Relaxation rate of a facilitated spin chain

In equilibrium the sites of an infinite chain independently hold 0 or 1, with probabilities 1/5 and 4/5. Site i is redrawn at rate 1 if at least one of the sets {i + 1} and {i + 2, i + 3} holds only 1's, and is frozen otherwise. Bound the generator's gap Δ.

All bounds are rounded outwards (lower ones down, upper ones up). The percentage width comes from the printed bounds, as does the percentage after “at least”, which is rounded down.

Minus the generator is H = Σhᵢ, where hᵢ = g(1 − average over site i), and the rate g depends on the context, which is written with a dot for that site. A site with 111 on its right is always mobile, so that string can spread to free any site, and only constants are invariant.

On 2 free sites (in parentheses) between fixed ones, the nonzero blocks of H are
(00,01,10,11)011 (and 2 more with this spectrum): [[4,−4,0,0], [−1,5,0,−4], [0,0,4,−4], [0,−1,−1,2]]/5, characteristic polynomial x(x − 1)(5x² − 10x + 4), eigenvalues 0, (5 − √5)/5, 1, (5 + √5)/5
(00,01,10,11)110 (and 1 more with this spectrum): [[8,−4,−4,0], [−1,5,0,−4], [−1,0,5,−4], [0,−1,−1,2]]/5, eigenvalues 0, 1 (×2), 2
(01,11)000 (and 2 more with this spectrum): [[4,−4], [−1,1]]/5, eigenvalues 0, 1

On 3 free sites, the slowest blocks of H are
(000,001,010,011,100,101,110,111)011: [[4,−4,0,0,0,0,0,0], [−1,5,0,−4,0,0,0,0], [0,0,8,−4,0,0,−4,0], [0,−1,−1,6,0,0,0,−4], [0,0,0,0,4,−4,0,0], [0,0,0,0,−1,5,0,−4], [0,0,−1,0,0,0,5,−4], [0,0,0,−1,0,−1,−1,3]]/5, characteristic polynomial x(x − 1)²(5x² − 10x + 4)(25x³ − 100x² + 115x − 32), eigenvalues 0, 0.409, (5 − √5)/5, 1 (×2), (5 + √5)/5, …
(000,001,010,011,100,101,110,111)100 (and 1 more with this spectrum): [[4,−4,0,0,0,0,0,0], [−1,9,0,−4,0,−4,0,0], [0,0,8,−4,0,0,−4,0], [0,−1,−1,6,0,0,0,−4], [0,0,0,0,4,−4,0,0], [0,−1,0,0,−1,6,0,−4], [0,0,−1,0,0,0,5,−4], [0,0,0,−1,0,−1,−1,3]]/5, characteristic polynomial x(x − 1)(5x² − 10x + 4)(125x⁴ − 750x³ + 1575x² − 1350x + 396), eigenvalues 0, (5 − √5)/5, 0.652, 1, 1.07, …

A short certificate, checked exactly, is M = 0.1{h₁,h₂} + 0.3{h₂,h₃} + 0.6{h₃,h₄} + 0.4{h₁,h₃} + 0.6{h₂,h₄} + {h₁,h₄} + ΣᵢΣ_P aᵢ(P) Pᵢ ≥ 0, where h = ΣP, with one projector P for each context:
context | a₁, a₂, a₃, a₄ | 1 − Σa
·011 | 0.4, 0.3, −0.4, 0.23 | 0.47
·100 | 0.01, 0.07, 0.15, 0.3 | 0.47
·101 | −0.3, 0.1, 0.4, 0.33 | 0.47
·110 | 0.05, 0.15, 0.25, 0.08 | 0.47
·111 | 0.2, 0, 0.25, 0.08 | 0.47
The anticommutators have total weight 1 at each distance up to 3, as in H², and farther terms commute and have products ≥ 0. So the translates of M add up to at most H² − 0.47H, and Δ ≥ 0.47.

Upper bounds. A test function Σₓe^(ikx)uₓ gives Δ ≤ f/S, its Dirichlet form over its variance, per site. Below, [w] is 1 where the string w occurs and 0 elsewhere. For u = [10] at k = π, f sums probability × rate × |change|² over one direction of each move that contributes: 0(1→0)011 64/3125 × 1/5 × 1; 1(1→0)011 256/3125 × 1/5 × 4; 1(1→0)1 64/125 × 1/5 × 1. S is the Fourier sum of the covariances at all distances, and both come from unrounded values. The best few distinct bounds from each length of string, with k the best multiple of π/2 or π/3 for each u:
u | mean | covariance at distance 0, 1, … | k | S | f | Δ ≤
[0] | 1/5 | 4/25 | 0 | 4/25 | 464/3125 | 116/125
[10] | 4/25 | 84/625, −16/625 | π | 116/625 | 2688/15625 | 672/725
[11] | 16/25 | 144/625, 64/625 | 0 | 272/625 | 7056/15625 | 441/425
[000] | 1/125 | 124/15625, 24/15625, 4/15625 | 0 | 36/3125 | 912/78125 | 76/75
[101] | 16/125 | 0.112, −256/15625, 64/15625 | π | 2384/15625 | 11968/78125 | 748/745
[0000] | 1/625 | 0.00160, 0.000317, 24/390625, 4/390625 | 0 | 928/390625 | 912/390625 | 57/58
[00000] | 1/3125 | 0.000320, 0.0000639, 0.0000127, 2.46×10⁻⁶, … | 0 | 0.0004788 | 0.0004669 | 0.976
[000000] | 1/15625 | 0.0000640, 0.0000128, 2.56×10⁻⁶, 5.08×10⁻⁷, … | 0 | 23424/244140625 | 912/9765625 | 475/488
Optimizing u on 2, 3, 7, 9 sites (2, 4, 64, 256 parameters, 0.4 s) gives Δ ≤ 0.900, 0.823, 0.657, 0.630.

Lower bounds. Let εₘ be the least nonzero level of m consecutive terms with the worst fixed boundary. Terms more than 3 apart commute, so their products are ≥ 0, and ‖h‖ ≤ 1. Squaring the block and adding its translates, as Knabe did, then gives Δ ≥ (mεₘ − 3²)/(m − 3), which no length below makes positive. More flexibly, a semidefinite program makes Σᵢⱼhᵢhⱼ/(m − |i − j|) − γΣhᵢ/m + Y⊗1 − 1⊗Y ≥ 0 on the block, where Y acts on the excited states of m − 1 terms, within each class of strings that they connect. Over all translates Y cancels and only distant products are missing, so H² ≥ γH and Δ ≥ γ.
m | largest matrix | εₘ ≥ | that boundary | unknowns in Y | γ | seconds
4 | 16 | 0.4086 | …011 | 161 | 0.550 | 0.08
5 | 32 | 0.4086 | …011 | 705 | 0.552 | 0.3
6 | 64 | 0.4086 | …011 | 2945 | 0.552 | 5
7 | 128 | 0.4086 | …011 | – | not run | 0.06
8 | 256 | 0.4086 | …011 | – | not run | 0.2

What mattered at m = 5. Each version of that inequality is limited by a worst block state (uncertified), whose products at distance 0, 1, … add up to about the best γ, in units of its energy. With Y = 0 it has 6, 11, 11, 51, 21% of its energy on successive terms, whereas Y forces equal shares.
version | % of its energy in the leading contexts | products by distance | γ
Y = 0 | ·101: 53, ·011: 33, ·110: 9, ·100: 3, the rest: 2 | 1.000, −0.396, −0.376, −0.025, 0.003 | 0.205
no products beyond distance 3 | ·100: 50, ·110: 50 | 1.000, −0.447, ≈0, ≈0 | 0.552
full | ·100: 50, ·110: 50 | 1.000, −0.447, ≈0, ≈0, ≈0 | 0.552

So 0.552 ≤ Δ ≤ 0.630, a width of 12% of the upper bound. The level ε₈ ≤ 0.4087, with ≈0, ≈0, ≈0, ≈0, ≈0, 24, 52, 24% of its energy on successive terms, lies at least 25% below Δ: the ends put it inside the bulk gap.